Hydrogen in a hard sphere with a field gradient, a trigonal field and a magnetic field

In atomic units and without spin, H = ½(p + A)² − 1/r + 6(2z² − x² − y²) + 10(x³ − 3xy²), with A = 4(−y, x, 0), in the continuum ball r < 1, with ψ = 0 at its wall. Enclose E, the lowest level with L_z ≡ 0 mod 3 and even parity in z. Levels are counted within that sector.

Bounds are rounded outwards (lower ones and floors down, upper ones up). Gaps come from the printed numbers.

Split off U = 6(2z² − x² − y²) + 10(x³ − 3xy²) + 8(x² + y²), which is at least −6 − 10 = −16 in the ball. The rest, including 4L_z, separates, and local energies bound its first levels:
level | orbital (m) | at least | with U = −16
1 | 1s | 2.37 | −13.63
2 | 4f (−3) | 10.89 | −5.11
3 | 3d (0) | 14.96 | −1.04
4 | 2s | 16.57 | 0.57
5 | 7i (−6) | 29.91 | 13.91

Try f = (1 − r)Y(0, 0), where Y(ℓ, m) are normalized spherical harmonics with Condon–Shortley signs.
  (2z² − x² − y²)Y(0, 0) = r²[(2√5/5)Y(2, 0)], and ⟨r²⟩ = 2/7.
  (x³ − 3xy²)Y(0, 0) = r³[−(2√35/35)Y(3, 3) + (2√35/35)Y(3, −3)], and ⟨r³⟩ = 5/28.
  (x² + y²)Y(0, 0) = r²[(2/3)Y(0, 0) − (2√5/15)Y(2, 0)], and ⟨r²⟩ = 2/7.
With ⟨½p²⟩ = 5 and ⟨1/r⟩ = 5/2, E ≤ 5 − 2.5 + 32/21 ≤ 4.03, and the variance is 10.30. Temple's bound E ≥ ⟨H⟩ − variance/(ρ − ⟨H⟩) needs a floor ρ under level 2 but above ⟨H⟩, and −5.11 is too low.

To raise it, replace U by sU − 16(1 − s), so that every level rises with s. A floor ρ for one level then stays valid at larger s. There, each negative root of (H − ρ)v = μ(H − ρ)²v in a basis gives a floor ρ + 1/μ for one of the levels below (Lehmann). With 190 polynomials, and each s chosen beforehand from their Ritz values:
s | floor used | new floors, from level 1 | seconds, given the matrices
0.7 | 13.91 for level 5 | −1.58, 6.92, 11.97, 13.39 | 0.01
0.75 | 13.39 for level 4 | −0.73, 7.76, 12.87 | 0.01
1 | 12.87 for level 3 | 3.53, 11.95 | 0.009
With ρ = 11.95 as the floor for level 2, the single function f gives about 4.024 − 10.30/7.926, so E ≥ 2.7. Two orthogonal functions, each normalized, do better:
function | row of H | row of H² | coefficient
(1 − r)Y(0, 0) | 4.024, 2.331 | 26.496, 72.428 | 15
(1 − r)(r − 1/2)Y(0, 0) | 2.331, 19.278 | 72.428, 533.004 | −2
That mixture has ⟨H⟩ ≈ 842.652/229 ≈ 3.680, ⟨H²⟩ ≈ 3747.936/229 ≈ 16.367 and variance 2.82, so 3.33 ≤ E ≤ 3.68.

Lehmann's lower bound is Temple's for the best mixture. Here it and Ritz's upper bound use polynomials in r, x, y and z that vanish at the wall, and Δ ≈ 8.42 is the distance to level 2.
degree | functions | Lehmann from 11.95 | Ritz | gap/Δ | seconds, given the matrices
1 | 1 | 2.7 | 4.1 | 0.17 | 0.003
2 | 2 | 3.33 | 3.68 | 0.042 | 0.003
3 | 4 | 3.41 | 3.63 | 0.026 | 0.003
4 | 8 | 3.522 | 3.558 | 0.0043 | 0.003
5 | 13 | 3.5369 | 3.5401 | 3.8e-4 | 0.003
7 | 30 | 3.53864 | 3.53901 | 4.4e-5 | 0.004
9 | 57 | 3.538738 | 3.538753 | 1.8e-6 | 0.005
11 | 98 | 3.5387485 | 3.5387498 | 1.5e-7 | 0.008
The first floor, −5.11, is below E itself.

The best function has ⟨2z² − x² − y²⟩ ≈ −0.0355 (f has 0), ⟨x³ − 3xy²⟩ ≈ −0.0150 (f has 0) and ⟨x² + y²⟩ ≈ 0.170 (f has 0.190), and its largest weights are 0.9884 on Y(0, 0), 0.0067 on Y(3, −3), 0.0043 on Y(2, 0), 4.8e-4 on Y(3, 3) and 2.6e-5 on Y(6, −6) (uncertified).

Scaling the applied fields:
factor | steps in s | level 2's floor before | after | lower | upper
0.1 | 1 | 13.36 | 14.67 | 2.3849 | 2.3850
0.3 | 1 | 10.16 | 15.36 | 2.4758 | 2.4759
0.7 | 1 | 3.29 | 14.34 | 2.9454 | 2.9455
1 | 3 | −5.11 | 11.95 | 3.5387 | 3.5388
1.3 | 5 | −13.51 | 10.02 | 4.2975 | 4.2976